Testing the textbook uncertainty estimate for a three-term power-law potential in two dimensions

(a) A particle in two dimensions has H = −∇² + V with V = r²/4 − 10/r + 3/r² (ħ²/2m = 1). E₀ is its lowest energy with angular momentum ℓ = 1. The kinetic energy here is at least 4/⟨r²⟩. Let C be the minimum over s > 0 of F = 4/s² + V(s). Prove or refute the claim E₀ ≥ C.
(b) A particle in two dimensions has H = −∇² + V with V = r²/4 − 10/r + 5/r² (ħ²/2m = 1). E₀ is its lowest energy with angular momentum ℓ = 2. The kinetic energy here is at least 9/⟨r²⟩. Let C be the minimum over s > 0 of F = 9/s² + V(s). Prove or refute the claim E₀ ≥ C.
(c) A particle in two dimensions has H = −∇² + V with V = r²/4 − 10/r + 7/r² (ħ²/2m = 1). E₀ is its lowest energy with angular momentum ℓ = 3. The kinetic energy here is at least 16/⟨r²⟩. Let C be the minimum over s > 0 of F = 16/s² + V(s). Prove or refute the claim E₀ ≥ C.

Bounds, including those on C, are rounded outwards (lower ones down, upper ones up). Gaps and percentages come from the rounded numbers as printed.

(a) Writing ψ = re^(iθ)f(r) makes f a radial function in 4 dimensions, with ∇²f = f″ + 3f′/r and weight r³.

Jensen's inequality would settle it if V were convex in r², but −10/r is concave in it. Here F = s²/4 − 10/s + 7/s², and
  s²(F + 47/15) = s⁴/4 + 47s²/15 − 10s + 7 = (1/4)(s² − 8/5)² + (59/15)(s − 75/59)² + 6/1475 ≥ 0
while F(4/3) = 4/9 − 15/2 + 63/16 = −449/144 < −3.118. So C is at most that, and at least −47/15 > −3.134.

The state f = r e^(−ar) has ⟨rⁿ⁺¹⟩/⟨rⁿ⟩ = (n + 6)/(2a), and kinetic energy 2a²/5. So ⟨H⟩ = 2a²/5 + 21/(8a²) − 4a + 3a²/5, which has a minimum near a = 2.24, and a = 7/3 gives E₀ ≤ 98/45 + 27/56 − 28/3 + 49/15 = −1717/504 < −3.406. That is less than C, so the claim is false.

A valid lower bound. For real W(r), integrating ‖f′ + Wf‖² by parts gives H = A†A + U, with A = d/dr + W and U = V + div W − W², where div W = W′ + 3W/r (it is enough to treat f that vanish near r = 0). As A†A ≥ 0, E₀ ≥ inf U, and a number lies under U if the difference can be written with no negative term. With W = b + a/r, U = r²/4 − b² + (−2ab + 3b − 10)/r + (−a² + 2a + 3)/r², and inf U is largest near a = −1.00 and b = 2.16. For W = 11/5 − 1/r,
  div W = 33/(5r) − 2/r² and W² = 121/25 − 22/(5r) + 1/r²
  U = r²/4 − 121/25 + 1/r
  r(U + 11/3) = r³/4 − 88r/75 + 1 = (1/4)r(r − 4/3)² + (2/3)(r − 91/75)² + 313/16875 ≥ 0
so E₀ ≥ −11/3 > −3.667.

So −3.667 ≤ E₀ ≤ −3.406, a gap of 5.4% of the height above the bottom of the well (4.81). Numerically (uncertified) E₀ ≈ −3.4358. On the same scale the lower bound misses it by 4.8%, and the upper by 0.62%. C ≈ −3.1308 lies above the numerical E₀ by 6.3% of that scale.

(b) Writing ψ = r²e^(2iθ)f(r) makes f a radial function in 6 dimensions, with ∇²f = f″ + 5f′/r and weight r⁵.

Jensen's inequality would settle it if V were convex in r², but −10/r is concave in it. Here F = s²/4 − 10/s + 14/s², and
  s²(F + 1/2) = s⁴/4 + s²/2 − 10s + 14 = (s − 2)²(s²/4 + s + 7/2) ≥ 0
while F(2) = 1 − 5 + 7/2 = −1/2 = −0.5. So C is exactly that.

Take f = φ = r³ e^(−3r), so that f′/φ = 3/r − 3. Averaging over the normalized φ², ⟨rⁿ⁺¹⟩/⟨rⁿ⟩ = (n + 12)/6, so ⟨1/r²⟩ = 18/55, ⟨1/r⟩ = 6/11 and ⟨r²⟩ = 13/3. Then
  kinetic = ⟨9 − 18/r + 9/r²⟩ = 9 − 108/11 + 162/55 = 117/55
  potential = ⟨r²/4 − 10/r + 5/r²⟩ = 13/12 − 60/11 + 18/11 = −361/132
and E₀ ≤ 117/55 − 361/132 = −401/660 < −0.607. That is less than C, so the claim is false.

A valid lower bound. For real W(r), integrating ‖f′ + Wf‖² by parts gives H = A†A + U, with A = d/dr + W and U = V + div W − W², where div W = W′ + 5W/r (it is enough to treat f that vanish near r = 0). With W = br + a, U = (1/4 − b²)r² − 2abr + 6b − a² + (5a − 10)/r + 5/r², and inf U is largest near a = 0.572 and b = 0.471. For W = 9r/20 + 3/5,
  div W = 27/10 + 3/r and W² = 81r²/400 + 27r/50 + 9/25
  U = 19r²/400 − 27r/50 + 117/50 − 7/r + 5/r²
  r²(U + 21/25) = 19r⁴/400 − 27r³/50 + 159r²/50 − 7r + 5 = (r − 2)²[(19/400)(r − 70/19)² + 13/304] + (361/400)(r − 30/19)² ≥ 0
so E₀ ≥ −21/25 = −0.84.

So −0.840 ≤ E₀ ≤ −0.607, a gap of 5.7% of the height above the bottom of the well (4.11). Numerically (uncertified) E₀ ≈ −0.6480. On the same scale the lower bound misses it by 4.7%, and the upper by 1.0%. C = −0.5 lies above the numerical E₀ by 3.6% of that scale.

(c) Writing ψ = r³e^(3iθ)f(r) makes f a radial function in 8 dimensions, with ∇²f = f″ + 7f′/r and weight r⁷.

Jensen's inequality would settle it if V were convex in r², but −10/r is concave in it. Here F = s²/4 − 10/s + 23/s², and
  s²(F − 31/25) = s⁴/4 − 31s²/25 − 10s + 23 = (1/4)(s² − 32/5)² + (49/25)(s − 125/49)² + 6/1225 ≥ 0
while F(5/2) = 25/16 − 4 + 92/25 = 497/400 < 1.243. So C is at most that, and at least 31/25 = 1.24.

The state f = r e^(−a²r²/2) has ⟨rⁿ⁺²⟩/⟨rⁿ⟩ = (n + 10)/(2a²) and ⟨r⟩ = 315√π/(256a), and kinetic energy 13a²/4. So ⟨H⟩ = 13a²/4 + 5/(4a²) − 175√π·a/64 + 7a²/4, which has a minimum near a = 0.868, and a = 7/8 gives E₀ ≤ 637/256 + 80/49 − 1225√π/512 + 343/256 < 1.221. That is less than C, so the claim is false.

A valid lower bound. For real W(r), integrating ‖f′ + Wf‖² by parts gives H = A†A + U, with A = d/dr + W and U = V + div W − W², where div W = W′ + 7W/r (it is enough to treat f that vanish near r = 0). With W = br + a, U = (1/4 − b²)r² − 2abr + 8b − a² + (7a − 10)/r + 7/r², and inf U is largest near a = 0.349 and b = 0.486. For W = 19r/40 + 2/5,
  div W = 19/5 + 14/(5r) and W² = 361r²/1600 + 19r/50 + 4/25
  U = 39r²/1600 − 19r/50 + 91/25 − 36/(5r) + 7/r²
  r²(U − 27/25) = 39r⁴/1600 − 19r³/50 + 64r²/25 − 36r/5 + 7 = (39/1600)(r² − 304r/39 + 40/3)² + (32/75)(r − 5/2)² + 3r²/1300 ≥ 0
so E₀ ≥ 27/25 = 1.08.

So 1.080 ≤ E₀ ≤ 1.221, a gap of 3.3% of the height above the bottom of the well (4.30). Numerically (uncertified) E₀ ≈ 1.1742. On the same scale the lower bound misses it by 2.2%, and the upper by 1.1%. C ≈ 1.2409 lies above the numerical E₀ by 1.6% of that scale.